Sums of squares for the gap of a 5-state chain with a matrix-product ground state

On an infinite chain with the states |0⟩, |1⟩, |2⟩, |3⟩, |4⟩, Ω has amplitudes ⋯A(s₁)A(s₂)⋯, where
A(0) = [[0,0,0], [0,1,0], [0,0,−1]]
A(1) = [[1,0,0], [0,1,0], [0,0,1]]
A(2) = [[0,1,0], [0,0,0], [1,0,0]]
A(3) = [[0,0,1], [−1,0,0], [0,−1,0]]
A(4) = [[0,0,0], [0,0,1], [1,0,0]]
In H = Σhᵢ, each h projects 2 adjacent sites on the kernel of their density matrix in Ω. Bound the bulk gap Δ.

All bounds are rounded outwards (lower ones down, upper ones up). The percentage width comes from the printed bounds.

The entries of A(s₁)A(s₂) give the 2-site states that occur in Ω:
(1,1): |11⟩ − |23⟩ + |32⟩ + |34⟩
(1,2): |12⟩ + |20⟩ + |21⟩ − |33⟩
(1,3): |13⟩ + |24⟩ − |30⟩ + |31⟩
(2,1): −|03⟩ − |13⟩ − |31⟩ + |42⟩ + |44⟩
(2,2): |00⟩ + |01⟩ + |10⟩ + |11⟩ − |32⟩ − |43⟩
(2,3): |04⟩ + |14⟩ − |33⟩ − |40⟩ + |41⟩
(3,1): −|02⟩ − |04⟩ + |12⟩ + |14⟩ + |21⟩ + |33⟩ + |41⟩
(3,2): |03⟩ − |13⟩ + |22⟩ − |30⟩ − |31⟩ + |42⟩
(3,3): |00⟩ − |01⟩ − |10⟩ + |11⟩ + |23⟩ − |34⟩ + |43⟩
They span 9 of 25 dimensions. Products of length 2 span all 3×3 matrices and 3 sites have exactly 9 zero-energy states. So on any longer stretch those differ only by their end indices, and Ω is the infinite chain's only one. The range of h, split into the parts P that it does not mix, is the orthogonal complement, spanned by these orthogonal vectors (squared norms in brackets):
P₁: φ₁ = |01⟩ − |10⟩ (2); φ₂ = |23⟩ + |34⟩ (2); φ₃ = |01⟩ + |10⟩ + 2|43⟩ (6); φ₄ = 3|00⟩ − |01⟩ − |10⟩ − 2|11⟩ − 2|23⟩ − 2|32⟩ + 2|34⟩ + |43⟩ (28); φ₅ = 45|00⟩ + 13|01⟩ + 13|10⟩ − 30|11⟩ + 12|23⟩ + 54|32⟩ − 12|34⟩ − 13|43⟩ (6636)
P₂: φ₆ = |12⟩ − |21⟩ (2); φ₇ = |14⟩ − |41⟩ (2); φ₈ = |02⟩ − |04⟩ − |40⟩ (3); φ₉ = 2|02⟩ + |14⟩ + 2|40⟩ + |41⟩ (10); φ₁₀ = |02⟩ + 2|04⟩ + 3|20⟩ + 3|33⟩ − |40⟩ (24); φ₁₁ = 7|02⟩ + 10|04⟩ + 10|12⟩ − 4|14⟩ − 15|20⟩ + 10|21⟩ + 5|33⟩ − 3|40⟩ − 4|41⟩ (640)
P₃: φ₁₂ = |13⟩ − |31⟩ (2); φ₁₃ = |03⟩ − |22⟩ + |44⟩ (3); φ₁₄ = |22⟩ − |42⟩ + |44⟩ (3); φ₁₅ = |03⟩ + |22⟩ + 3|24⟩ + 3|30⟩ + |42⟩ (21); φ₁₆ = 4|03⟩ + 21|13⟩ + 18|22⟩ − 30|24⟩ + 12|30⟩ + 21|31⟩ + 32|42⟩ + 14|44⟩ (3486)

The transfer map E(X) = ΣA(s)XA(s)ᵀ is [[1,1,1], [1,2,1], [2,1,2]] on X₁₁,X₂₂,X₃₃ and [[1,0,−1], [1,0,1], [1,−1,1]] on X₁₂,X₂₃,X₃₁ (likewise transposed). From x(x − 1)³(x − 4)(x² − x + 2)² = 0 its top eigenvalue is λ = 4, with left eigenvector L = diag(1, 1, 1) and right R = diag(3, 4, 5). The next in modulus is 1.414e^(±0.38πi), so the correlation length is 0.962.

Upper bound. Superpose, with phases zˣ = e^(ikx), the states in which site x has B in place of A, where B(0) = e₂₃, B(1) = −2e₁₂ − 2e₃₁, B(2) = −4e₃₂, B(3) = 2e₂₂ − 4e₃₃, B(4) = −2e₃₂ in matrix units eᵢⱼ. A term of H feels only the copies with B under it, and each φ contributes:
φ | N = ⟨φ|BA + zAB⟩ | tr(N†LNR)/‖φ‖²
φ₁ | 2e₁₂ + (1−z)e₂₃ + 2ze₃₁ | 19 − 5 cos k
φ₂ | 2e₂₃ | 10
φ₃ | −2e₁₂ + (1−7z)e₂₃ + (4+2z)e₃₁ | 163/3 − (11/3) cos k
φ₄ | (6+4z)e₁₂ − 2ze₂₃ + (−2+2z)e₃₁ | 9 + 6 cos k
φ₅ | (34−108z)e₁₂ + (−56+110z)e₂₃ + (−86+86z)e₃₁ | 6137/237 − (4834/237) cos k
φ₆ | (2−2z)e₃₂ | 16 − 16 cos k
φ₇ | −2e₁₃ + 2ze₂₁ + 2e₃₂ | 24
φ₈ | (2+2z)e₃₂ | 32/3 + (32/3) cos k
φ₉ | −2e₁₃ + (2−2z)e₂₁ + (−6+4z)e₃₂ | 126/5 − (108/5) cos k
φ₁₀ | −9ze₁₃ − 3e₂₁ + (2+2z)e₃₂ | 58/3 + (4/3) cos k
φ₁₁ | (8−35z)e₁₃ + (7+8z)e₂₁ + (34−6z)e₃₂ | 361/20 − (32/5) cos k
φ₁₂ | (2+2z)e₁₁ − 2e₂₂ + (2−4z)e₃₃ | 70 − 28 cos k
φ₁₃ | −e₂₂ + (−2+4z)e₃₃ | 104/3 − (80/3) cos k
φ₁₄ | 2ze₂₂ − 2e₃₃ | 12
φ₁₅ | (5−2z)e₂₂ + ze₃₃ | 121/21 − (80/21) cos k
φ₁₆ | (42−42z)e₁₁ + (62−64z)e₂₂ + (14−80z)e₃₃ | 12554/581 − 15.36 cos k
The sum 375.5 − 128.9 cos k, over λ²tr(LR) = 192, is the energy per site: 1.620 at k = π/3. Copies 0,1,2,3 sites apart overlap by 209/48, 33/64, −43/64, −273/1024, and the Fourier sum of all overlaps is the squared norm per site, 6.112. So Δ ≤ 0.266. The single mode Σₓe^(ikx)(Oₓ − ⟨O⟩)Ω with O = |1⟩⟨3| and k = 0 gives 0.737. Optimizing B on 1, 2, 3 sites (36, 180, 900 parameters, 9 s) gives Δ ≤ 0.228, 0.196, 0.191 at k = 17π/48, π/3, π/3.

Lower bounds. Let εₘ be the least nonzero level of m consecutive terms with open ends. Terms more than 1 apart commute, so their products are ≥ 0, and ‖h‖ ≤ 1. Squaring the block and adding its translates, as Knabe did, then gives Δ ≥ (mεₘ − 1)/(m − 1), which no length below makes positive. More flexibly, a semidefinite program makes Σᵢⱼhᵢhⱼ/(m − |i − j|) − γΣhᵢ/m + Y⊗1 − 1⊗Y ≥ 0 on the block, where Y acts on the excited states of m − 1 terms, within each class of strings that they connect. Over all translates Y cancels and only distant products are missing, so H² ≥ γH and Δ ≥ γ.
m | largest matrix | εₘ ≥ | unknowns in Y | γ | seconds
2 | 42 | 0.0984 | 51 | fails (≈ −0.47) | 0.07
3 | 209 | 0.1269 | 2301 | 0.108 | 6

What mattered at m = 3. Each version of that inequality is limited by a worst block state (uncertified), whose products at distance 0, 1, … add up to about the best γ, in units of its energy. With Y = 0 it has 16, 55, 29% of its energy on successive terms, whereas Y forces equal shares.
version | % of its energy in the leading parts of h | products by distance | γ
Y = 0 | P₁: 35, P₃: 34, P₂: 31 | 1.000, −1.334, 0.111 | none
no products beyond distance 1 | P₂: 38, P₁: 38, P₃: 24 | 1.000, −1.190 | none
full | P₂: 37, P₁: 36, P₃: 27 | 1.000, −0.989, 0.097 | 0.108
The best trial state puts 31, 40, 29% of its energy in P₁, P₂, P₃.

So 0.108 ≤ Δ ≤ 0.191, a width of 43% of the upper bound. A ring of 6 sites has gap 0.194 (uncertified), but these bounds are for the infinite chain.